A four-state model of the occupation of 4π in HAlS, bounded by hand

HAlS is linear, in the order H–Al–S along z. It has Al–H = 1.57 Å and Al–S = 2.01 Å. Take the Coulomb Hamiltonian Ĥ of 8 electrons (22 more are frozen) in 8 orbitals: 8σ² 9σ² 3π⁴ of Hartree–Fock (RHF) in cc-pVDZ, and the 4 virtual combinations closest to the STO-3G space. A is the occupation of 4π, the number of electrons in that shell.

Keep only the RHF determinant Φ and the normalized parts 3π² → 4π² of ĤΦ, 9σ 3π → 4π 10σ of ĤΦ and 8σ² → 10σ² of ĤΦ. In that order, rounding defines a finite model. With rows separated by semicolons, the energy above Φ's, in 0.01 Eh, is
H = [0, 10, 10, 7; 10, 91, 10, 0; 10, 10, 97, 0; 7, 0, 0, 107],
and A = 0.1B, with
B = [0, 0, 0, 0; 0, 20, 0, 0; 0, 0, 10, 0; 0, 0, 0, 0].
Enclose ⟨B⟩ in the lowest eigenvector ψ of H, whose eigenvalue is E₀. Bounds are rounded outwards.

The bounds on s² and 2sΔ, and the second proof's energy U, are rounded up before they are used. Widths and the percentage come from the printed numbers.

Without its first row and column, H has Gershgorin discs that start at 91 − 10 = 81, 97 − 10 = 87 and 107. By interlacing, its second eigenvalue is at least β = 81. The discs of B give 0 ≤ B ≤ 20. A trial vector with mean energy U and variance σ² is within an angle of ψ whose sine s obeys s² ≤ σ²/(σ² + (β − U)²). If B has mean b and variance Δ² in it, splitting ψ along and across it gives b − 2sΔ − s²(b − 0) ≤ ⟨B⟩ ≤ b + 2sΔ + s²(20 − b).

Φ itself has U = b = 0, σ² = 10² + 10² + 7² = 249 and Δ² = 0. So s² ≤ 249/(249 + 81²) ≈ 0.0366, 2sΔ ≤ 0, and ⟨B⟩ lies in [0.00, 0.74].

First-order perturbation theory gives (1, −10/91, −10/97, −7/107), and 20 times that rounds to v = (20, −2, −2, −1). Then v·v = 409, Hv = (−47, −2, −14, 33) and Bv = (0, −40, −20, 0), so U = −941/409 ≈ −2.30073, σ² = 3498/409 − U² ≈ 3.2592, b = 120/409 ≈ 0.293 and Δ² = 2000/409 − b² ≈ 4.804. So s² ≤ 3.2592/(3.2592 + 83.301²) ≈ 0.000470, 2sΔ ≤ 0.0951, and ⟨B⟩ lies in [0.19, 0.40].

Correcting each entry but the first by its residual over H_ii − U gives (20, −2 + 6.6/93.3, −2 + 18.6/99.3, −1 − 30.7/109.3), and 5 times that rounds to v = (100, −10, −9, −6). Then v·v = 10217, Hv = (−232, 0, 27, 58) and Bv = (0, −200, −90, 0), so U = −23791/10217 ≈ −2.328570, σ² = 57917/10217 − U² ≈ 0.24645, b = 2810/10217 ≈ 0.275 and Δ² = 48100/10217 − b² ≈ 4.632. So s² ≤ 0.24645/(0.24645 + 83.329²) ≈ 3.55×10⁻⁵, 2sΔ ≤ 0.0257, and ⟨B⟩ lies in [0.249, 0.302].

A second proof needs no gap. If H + λB − L is positive, its mean in ψ gives λ⟨B⟩ ≥ L − E₀ ≥ L − U, with U = −2.3285 from the last v. Each L is just under the lowest eigenvalue of H + λB, found numerically, at the best of 12 round λ of each sign. For λ = 0.2 and L = −2.2794 that matrix is [2.2794, 10, 10, 7; 10, 97.2794, 10, 0; 10, 10, 101.2794, 0; 7, 0, 0, 109.2794]. Eliminating from the last row up, exactly but shown rounded, leaves [1.83101, 10, 10; 10, 97.2794, 10; 10, 10, 101.2794], then [0.84364, 9.01263; 9.01263, 96.29203], and finally 0.84364 − 9.01263²/96.29203 ≈ 9×10⁻⁵. All pivots are positive, so ⟨B⟩ ≥ (−2.2794 + 2.3285)/0.2 = 0.2455.

For λ = −0.2 and L = −2.3861 that matrix is [2.3861, 10, 10, 7; 10, 89.3861, 10, 0; 10, 10, 97.3861, 0; 7, 0, 0, 109.3861]. Eliminating from the last row up, exactly but shown rounded, leaves [1.93815, 10, 10; 10, 89.3861, 10; 10, 10, 97.3861], then [0.9113, 8.97316; 8.97316, 88.35926], and finally 0.9113 − 8.97316²/88.35926 ≈ 5×10⁻⁵. All pivots are positive, so ⟨B⟩ ≤ (−2.3861 + 2.3285)/(−0.2) = 0.288.

The second proof's interval is 1.2 times narrower than the first proof's best. Together they put ⟨B⟩ in [0.249, 0.288], and this model's ⟨A⟩ in [0.0249, 0.0288]. Diagonalization (uncertified) gives E₀ = −2.3309, a second eigenvalue of 83.6 against β = 81, and ⟨B⟩ = 0.267, of whose size the width is 15%. With all ¹A₁ states of these orbitals, ⟨A⟩ would be 0.05; the bounds cover neither the truncation nor the rounding.